Handy–Bessis bounds for the well x⁶ + 0.5x⁴ − x³ + x² + 10x

A particle on the whole line has H = ½p² + V, with V = x⁶ + 0.5x⁴ − x³ + x² + 10x and ħ = m = 1. Bound the lowest level, E₀.

Bounds, including derived ones, are rounded outwards (lower ones down, upper ones up). Widths come from the printed numbers.

The lowest state has no node, so μₜ = ∫xᵗψ dx are the moments of a positive measure. For a test function h, (H − E)h = R with
  R = −0.5h″ + (x⁶ + 0.5x⁴ − x³ + x² + 10x − E)h.
At E = E₀, ∫Rψ dx = 0. Taking h = xᵗ gives
  μₜ₊₆ + 0.5μₜ₊₄ − μₜ₊₃ + μₜ₊₂ + 10μₜ₊₁ − Eμₜ − 0.5t(t − 1)μₜ₋₂ = 0
With μ₀ = 1, in terms of E, μ₁, μ₂, μ₃, μ₄ and μ₅,
  μ₆ = E − 10μ₁ − μ₂ + μ₃ − 0.5μ₄
  μ₇ = Eμ₁ − 10μ₂ − μ₃ + μ₄ − 0.5μ₅
  μ₈ = 1 − 0.5E + 5μ₁ + 0.5μ₂ + Eμ₂ − 10.5μ₃ − 0.75μ₄ + μ₅
  μ₉ = E − 7μ₁ − 0.5Eμ₁ + 4μ₂ + 1.5μ₃ + Eμ₃ − 11μ₄ − 0.75μ₅

Their Hankel matrix must be positive. For instance,
  μ₄μ₆ − μ₅² = Eμ₄ − 10μ₁μ₄ − μ₂μ₄ + μ₃μ₄ − 0.5μ₄² − μ₅² ≥ 0
Where that fails, some h has R > 0, which the integral above forbids at E₀. At E = −5.5,
  h = x⁴ + 3x³ + x² − 1.6x + 1.1
  h″ = 12x² + 18x + 2
  R = x¹⁰ + 3x⁹ + 1.5x⁸ − 1.1x⁷ − 0.4x⁶ + 11.2x⁵ + 38.65x⁴ + 23.8x³ − 15.4x² − 6.8x + 5.05
R is positive, with minimum 0.19 at x ≈ −0.939. As h > 0 too, the local energy E + R/h exceeds E, and E₀ > −5.5 (Barta).
At E = −3.2,
  h = x⁸ + x⁷ − 6x⁶ − 3x⁵ + 15x⁴ + 3x³ − 8x² + 7x − 1
  h″ = 56x⁶ + 42x⁵ − 180x⁴ − 60x³ + 180x² + 18x − 16
  R = x¹⁴ + x¹³ − 5.5x¹² − 3.5x¹¹ + 12x¹⁰ + 18.5x⁹ + 9.7x⁸ − 66.3x⁷ − 70.2x⁶ + 133.9x⁵ + 152.5x⁴ − 32.4x³ − 46.6x² + 3.4x + 4.8
R is positive, with minimum 0.048 at x ≈ −1.24. Here h changes sign at x ≈ −1.57 and 0.173. Kept only where h < 0, so that hR < 0, the test function is a trial state of energy below E, so E₀ < −3.2.
The table has the best bounds found as more moments are used, each with an exactly checked h. Diagonalization guides the search for E. The interval's width is relative to the first excitation energy, E₁ − E₀ ≈ 5.09.

moments up to | matrix size | E₀ | width | seconds
x⁶ | 4 | ≥ −6.7 | — | 0.02
x⁸ | 5 | ≥ −6.7 | — | 0.03
x¹⁰ | 6 | ≥ −5.0 | — | 0.03
x¹² | 7 | [−4.6, −1.7] | 0.57 | 0.05
x¹⁴ | 8 | [−4.4, −3.39] | 0.20 | 0.05
x¹⁶ | 9 | [−3.88, −3.43] | 0.088 | 0.06
x²⁰ | 11 | [−3.807, −3.747] | 0.012 | 0.09
x²⁴ | 13 | [−3.776, −3.7671] | 0.0017 | 0.1
x²⁸ | 15 | [−3.77041, −3.7692] | 2.4×10⁻⁴ | 0.2
x³² | 17 | [−3.77021, −3.77004] | 3.3×10⁻⁵ | 0.2
x⁴⁰ | 21 | [−3.7701167, −3.7701140] | 5.3×10⁻⁷ | 0.4

Any positive factor may multiply both the measure and the test function, which changes the recursion. With moments up to x¹⁶, and factors scaled to the diagonalized state's size:

factor | E₀ | width
exp(−0.14x²) | [−3.88, −3.52] | 0.071
exp(−0.4x²) | [−3.90, −3.65] | 0.049
exp(−x²) | [−3.86, −3.726] | 0.026
exp(−0.07x⁴) | [−3.83, −3.62] | 0.041
exp(−0.2x⁴) | [−3.777, −3.743] | 0.0067
exp(−0.4x⁴) | ≤ −0.7 | —

With the factor exp(−0.2x⁴),
  R = −0.5h″ + 0.8x³h′ + (0.68x⁶ + 0.5x⁴ − x³ + 2.2x² + 10x − E)h
  0.68μₜ₊₆ + 0.5μₜ₊₄ − μₜ₊₃ + 0.2(4t + 11)μₜ₊₂ + 10μₜ₊₁ − Eμₜ − 0.5t(t − 1)μₜ₋₂ = 0
At E = −5,
  h = x⁴ + 5x³ + 5x² − 4x + 2
  h′ = 4x³ + 15x² + 10x − 4
  h″ = 12x² + 30x + 10
  R = 0.68x¹⁰ + 3.4x⁹ + 3.9x⁸ − 1.22x⁷ + 4.26x⁶ + 26x⁵ + 79x⁴ + 61x³ − 16.6x² − 15x + 5
R is positive, with minimum 0.40 at x ≈ −0.861. Also h > 0, so E₀ > −5.
At E = −3.73,
  h = x⁸ + 2.6x⁷ − 1.6x⁶ − 5x⁵ + 4.7x⁴ + 2x³ − 5.5x² + 5.4x − 1.46
  h′ = 8x⁷ + 18.2x⁶ − 9.6x⁵ − 25x⁴ + 18.8x³ + 6x² − 11x + 5.4
  h″ = 56x⁶ + 109.2x⁵ − 48x⁴ − 100x³ + 56.4x² + 12x − 11
  R = 0.68x¹⁴ + 1.768x¹³ − 0.588x¹² − 3.1x¹¹ + 8.396x¹⁰ + 30.74x⁹ + 22.14x⁸ − 37.33x⁷ − 64.3308x⁶ − 8.85x⁵ + 34.501x⁴ + 20.12x³ + 2.073x² − 0.458x + 0.0542
R is positive, with minimum 0.033 at x ≈ −1.02. Here h changes sign at x ≈ −1.81 and 0.394, so E₀ < −3.73.

moments up to | E₀ with this factor | width | seconds
x⁶ | ≥ −5.9 | — | 0.02
x⁸ | [−5.6, 9.0] | 2.9 | 0.04
x¹⁰ | [−4.6, −2.2] | 0.47 | 0.03
x¹² | [−3.93, −3.2] | 0.14 | 0.03
x¹⁴ | [−3.90, −3.743] | 0.031 | 0.05
x¹⁶ | [−3.777, −3.743] | 0.0067 | 0.05
x²⁰ | [−3.77038, −3.76986] | 1.0×10⁻⁴ | 0.09
x²⁴ | [−3.770138, −3.77004] | 1.9×10⁻⁵ | 0.1
x²⁸ | [−3.7701176, −3.7701114] | 1.2×10⁻⁶ | 0.2
x³² | [−3.77011604, −3.77011577] | 5.3×10⁻⁸ | 0.3

Let E* be the lowest level for V = x⁶ + 0.5x⁴ − 0.5x³ + x² + 10x. With test functions exp(−0.2x⁴) h,
  R = −0.5h″ + 0.8x³h′ + (0.68x⁶ + 0.5x⁴ − 0.5x³ + 2.2x² + 10x − E)h
  0.68μₜ₊₆ + 0.5μₜ₊₄ − 0.5μₜ₊₃ + 0.2(4t + 11)μₜ₊₂ + 10μₜ₊₁ − Eμₜ − 0.5t(t − 1)μₜ₋₂ = 0
  μ₆ = (50E − 500μ₁ − 110μ₂ + 25μ₃ − 25μ₄)/34
  μ₇ = (50Eμ₁ − 500μ₂ − 150μ₃ + 25μ₄ − 25μ₅)/34
  μ₈ = (1700 − 1250E + 12500μ₁ + 2750μ₂ + 1700Eμ₂ − 17625μ₃ − 5835μ₄ + 850μ₅)/1156
At E = −4.3,
  h = x⁶ + x⁵ − 3.2x⁴ − x³ + 3.7x² − 1.7x + 0.96
  h′ = 6x⁵ + 5x⁴ − 12.8x³ − 3x² + 7.4x − 1.7
  h″ = 30x⁴ + 20x³ − 38.4x² − 6x + 7.4
  R = 0.68x¹² + 0.68x¹¹ − 1.676x¹⁰ − 0.68x⁹ + 7.416x⁸ + 16.144x⁷ + 0.0228x⁶ − 35x⁵ − 23.37x⁴ + 17.12x³ + 20.222x² + 5.29x + 0.428
R is positive, with minimum 0.013 at x ≈ −0.182. Also h > 0, so E* > −4.3.
At E = −2.4,
  h = x⁴ − x³ − 2x² + 3x
  h′ = 4x³ − 3x² − 4x + 3
  h″ = 12x² − 6x − 4
  R = 0.68x¹⁰ − 0.68x⁹ − 0.86x⁸ + 1.04x⁷ + 4.9x⁶ + 7.9x⁵ − 16.7x⁴ − 13.4x³ + 19.2x² + 10.2x + 2
R is positive, with minimum 0.29 at x ≈ −1.30. Here h changes sign at x ≈ −1.55 and 0, so E* < −2.4.
Moments up to x³² put E* in [−4.13963462, −4.13963445], and E* − E₀ in [−0.36951885, −0.36951841].